³⁶S in the d5/2–s1/2–d3/2 shell model with a Gaussian force, spin 2

³⁶S is modelled as eight protons outside an inert ²⁸O core, in the finite basis of the orbits 0d5/2, 1s1/2 and 0d3/2 at ε = 0, 3.5 and 6 MeV. They interact only through the force v exp(−r₁₂²/(0.8 b)²), for oscillator orbitals of length b, with v = −32 MeV in spin singlets and 0 MeV in triplets. Bound E, the lowest of the 21 levels with spin I = 2.

Bounds are rounded outwards (lower ones down, upper ones up). Gaps come from the printed numbers, and each set of other percentages is rounded to sum to 100%, counting any unlisted rest.

Diagonal elements of the interaction V, in MeV:
d5/2–d5/2, J = 0, 2, 4: −1.87, −0.57, −0.30
d5/2–s1/2, J = 2, 3: −0.83, 0
d5/2–d3/2, J = 1…4: 0, −0.28, 0, −1.19
s1/2–s1/2, J = 0: −1.65
s1/2–d3/2, J = 1, 2: 0, −0.56
d3/2–d3/2, J = 0, 2: −1.25, −0.33
Between J = 0 pairs in d5/2, s1/2, d3/2, V ≈ [−1.87, −0.61, −1.53; −0.61, −1.65, −0.49; −1.53, −0.49, −1.25].

Average over all determinants of (d5/2)⁶ (s1/2)². Pair counts times means of the unrounded V are 15·(−0.493) for d5/2–d5/2, 12·(−0.347) for d5/2–s1/2 and 1·(−1.646) for s1/2–s1/2. With Σε = 7, this centroid, taken without regard to spin, is −6.21.

H is the sum over 28 pairs of V + (ε₁ + ε₂)/7, whose lowest eigenvalues are at least −2.884 (J = 0), −1.442 (J = 2), −0.916 (J = 4) and −0.404 (J = 0). So E ≥ 28·(−2.884) ≥ −80.76. By Yang's bound one pair state holds at most 8·6/(2·12) = 2 pairs, so filling the multiplets gives E ≥ 2·(−2.884) + 10·(−1.442) + 16·(−0.916) ≥ −34.85.

Minimizing ⟨H⟩ over two-body density matrices that obey necessary conditions gives a lower bound. Coupled to good angular momentum, the matrix has 30 entries, with ⟨I²⟩ = 6 (which fixes the spin only on average). D, Q and G require ⟨O†O⟩ ≥ 0 for O = aa, a†a† and a†a, and T1 and T2 require ⟨O†O + OO†⟩ ≥ 0 for a†a†a† and a†a†a, in blocks labelled by the rank of O. Where a row's optimum clearly violates a block not yet imposed, one is named.
conditions | blocks, largest size | E ≥ | gap | violated eigenvalue | time
D | 5, 5 | −47.81 | 1271% | G(1): −4.1 | 20 ms
DQ | 10, 5 | −9.23 | 153% | G(1): −1.0 | 20 ms
DG | 11, 8 | −5.86 | 55% | Q(0): −0.082 | 50 ms
DQG | 16, 8 | −5.25 | 38% | T2(3/2): −0.020 | 30 ms
+T1 | 22, 10 | −5.24 | 37% | T2(1/2): −0.027 | 60 ms
+T2 | 29, 32 | −5.08 | 33% | – | 0.2 s
From above, diagonalization (60 states, 10 ms) gives −3.95. So −5.08 ≤ E ≤ −3.95 MeV, with the lower bound from the +T2 row, whose own certificate isn't printed. Gaps to that upper bound are shares of 3.45 MeV, the depth of V's lowest eigenvalue.

In the trial state, the DQG certificate's squares make up its gap of 1.30 MeV (Q 52%, G 46%, D 2%). Of its 6 G blocks, these matter most. Listed, from unrounded values, are the lowest eigenvalue at the DQ optimum, the MeV lost if the block is dropped, its squares' value in the trial state, and the main transitions in its leading square.
block | eigenvalue | loss | value | transitions
(1) | −1.00 | 1.7 | 0.48 | 86% d3/2→d5/2, 5% d5/2→d5/2
(2) | −0.74 | 0.17 | 0.11 | 88% d3/2→d5/2, 9% d3/2→s1/2

The orbits' occupations (uncertified), and the number of pairs in the fullest J = 0 state:
optimum | d5/2 | s1/2 | d3/2 | pairs
DQ | 5.00 | 1.00 | 2.00 | 4.09
DQG | 5.68 | 1.92 | 0.40 | 1.04
+T1 | 5.68 | 1.88 | 0.43 | 1.04
+T2 | 5.68 | 1.90 | 0.42 | 0.98
diagonalization | 5.95 | 0.98 | 1.07 | 0.99

With ⟨H⟩ ≤ −3.94 (just above the upper bound) added, the last rung proves that the lowest state has, on average, 5.25 to 5.99 nucleons in d5/2, 0.87 to 2.00 in s1/2 and 0.28 to 1.30 in d3/2.